The occupation of 17a in allyl alcohol from density matrices under an energy cap

Allyl alcohol, C₃H₆O, has the SMILES C=CCO, whose order numbers its heavy atoms. The conformer taken has these (x, y, z) in Å: C1 (−0.17, −0.15, −1.55), C2 (0.51, −0.12, −0.40), C3 (0, 0.51, 0.87), O4 (−0.03, −0.43, 1.95), H on C1 (−1.16, 0.30, −1.64), H on C1 (0.23, −0.62, −2.45), H on C2 (1.49, −0.59, −0.33), H on C3 (−0.98, 0.96, 0.70), H on C3 (0.68, 1.30, 1.20), H on O4 (−0.58, −1.17, 1.66). Ĥ is the Coulomb Hamiltonian of 8 electrons (24 more are frozen) in 8 orbitals: 13a² 14a² 15a² 16a² of Hartree–Fock (RHF) in cc-pVDZ, and the lowest 4 of the 10 virtual combinations closest to the STO-3G space. Its rounded integrals define a finite-basis problem, not the continuum one. Energies are in mEh, with totals counted from E(RHF) = −191.938 Eh. The Fock levels are 13a −527 (38% on H), 14a −490 (38% on O4), 15a −447 (57% on O4), 16a −374 (49% on C1), 17a 273 (48% on C1), 18a 527 (43% on H), 19a 545 (42% on H) and 20a 598 (42% on C3). Percentages are uncertified weights of orbitals on atoms (all H together) and, below, of vectors in excitations i → a of the RHF determinant (only the largest are listed).

ψ is the lowest of 1764 ¹A states (in C₁), and A is the occupation of 17a, the number of electrons in that orbital. Operators are projected on these states. Enclose ⟨A⟩ in ψ by semidefinite programs over the 1108 elements of the one- and two-electron density matrices, given the electron number N, the spin S and an upper bound U on the energy. Bounds are rounded outwards. Widths are taken from the printed bounds; other table entries, intermediate steps and diagnostics use unrounded values.

The one-electron matrix of A has the rounded eigenvalues 0 (×7), 1. Filling the unrounded ones from either end with 4 pairs gives A₋ = 0 ≤ A ≤ A₊ = 2. Every state has ⟨O†O⟩ ≥ 0 for O ~ aa (D), a†a† (Q) and a†a (G), and ⟨O†O + OO†⟩ ≥ 0 for aaa (T1). For O ~ a†a that keep its spin and spatial symmetry, the eigenstate ψ also obeys 28 Brillouin equations ⟨[Ĥ, O]⟩ = 0 (B) and, being the lowest, stability, ⟨[O†, [Ĥ, O]]⟩ ≥ 0 (St). So ⟨A⟩ lies between the extremes of A over all density matrices that pass these tests and have ⟨Ĥ⟩ ≤ U; no gap is needed. With U = −27.83, from full CI, verified dual solutions give these intervals, whose widths are in units of 0.0604, the distance from RHF's 0 to the uncertified true 0.0604:
conditions | largest block | seconds | energy ≥ | ⟨A⟩ | width
D and occupations ≤ 2 | 36 | 2.3 | −2310 | [A₋, A₊] | 33
DQ | 36 | 2.8 | −50 | [0.00, 0.33] | 5.5
DQG | 64 | 5.4 | −29.6 | [0.032, 0.099] | 1.1
DQG + B | 64 | 7.7 | −29.6 | [0.032, 0.098] | 1.1
DQG + T1 | 168 | 24 | −28.39 | [0.043, 0.082] | 0.65
DQG + T1 + B | 168 | 30 | −28.39 | [0.043, 0.081] | 0.63

B removes under 3% of the DQG width. It cannot raise the energy bound, since the relaxed set is closed under orbital rotations. T1 takes the distance from that bound to U from 1.77 to 0.56, for which a square-root law predicts a width of 0.067×√(0.56/1.77) ≈ 0.038; it is 0.039. Keeping occupations between 0 and 2, DQG + B gives [0.028, 0.112] without D, [0.028, 0.108] without Q and [0.00, 0.33] without G.

On states of this N and S, with the squares O†O sorted by O's spin, the DQG certificates read, with rounded multipliers, A − 0.032 ⪰ 0.00693(U − Ĥ) + squares, whose mean in ψ includes 54% from singlet G, 19% from triplet G and 11% from singlet Q; and 0.099 − A ⪰ 0.0120(U − Ĥ) + squares, whose mean in ψ includes 55% from singlet G, 20% from triplet G and 11% from singlet D. DQG's extreme one-electron density matrices (uncertified) differ most in:
element | of A | at the minimum | in ψ | at the maximum
17a | 1 | 0.032 | 0.060 | 0.098
16a | 0 | 1.967 | 1.939 | 1.902
15a–16a | 0 | 0.004 | 0.008 | 0.012
17a–20a | 0 | 0.005 | 0.007 | 0.010
The minimum has |⟨[Ĥ, O]⟩| = 1.3 for the rotation of 17a into 20a, and a violated doublet T1 condition, led by a(16a) a(16a) a(20a). The maximum has |⟨[Ĥ, O]⟩| = 1.6 for the rotation of 17a into 20a, and a violated doublet T1 condition, led by a(16a) a(16a) a(20a).

Looser caps give these intervals, beside the extremes over genuine states under the same cap:
cap U | all ¹A states (uncertified) | DQG | DQG + B | DQG + B + St
none | – | [A₋, A₊] | [A₋, A₊] | [A₋, 1.70]
0 (RHF) | [0.00, 0.26] | [A₋, 0.27] | [A₋, 0.27] | [A₋, 0.27]
−27.6 (CISD) | [0.049, 0.073] | [0.030, 0.101] | [0.030, 0.101] | [0.030, 0.101]
−27.83 (full CI) | [0.0579, 0.0629] | [0.032, 0.099] | [0.032, 0.098] | [0.032, 0.098]

With no cap, B and St leave 85% of DQG's interval, and B alone 100%.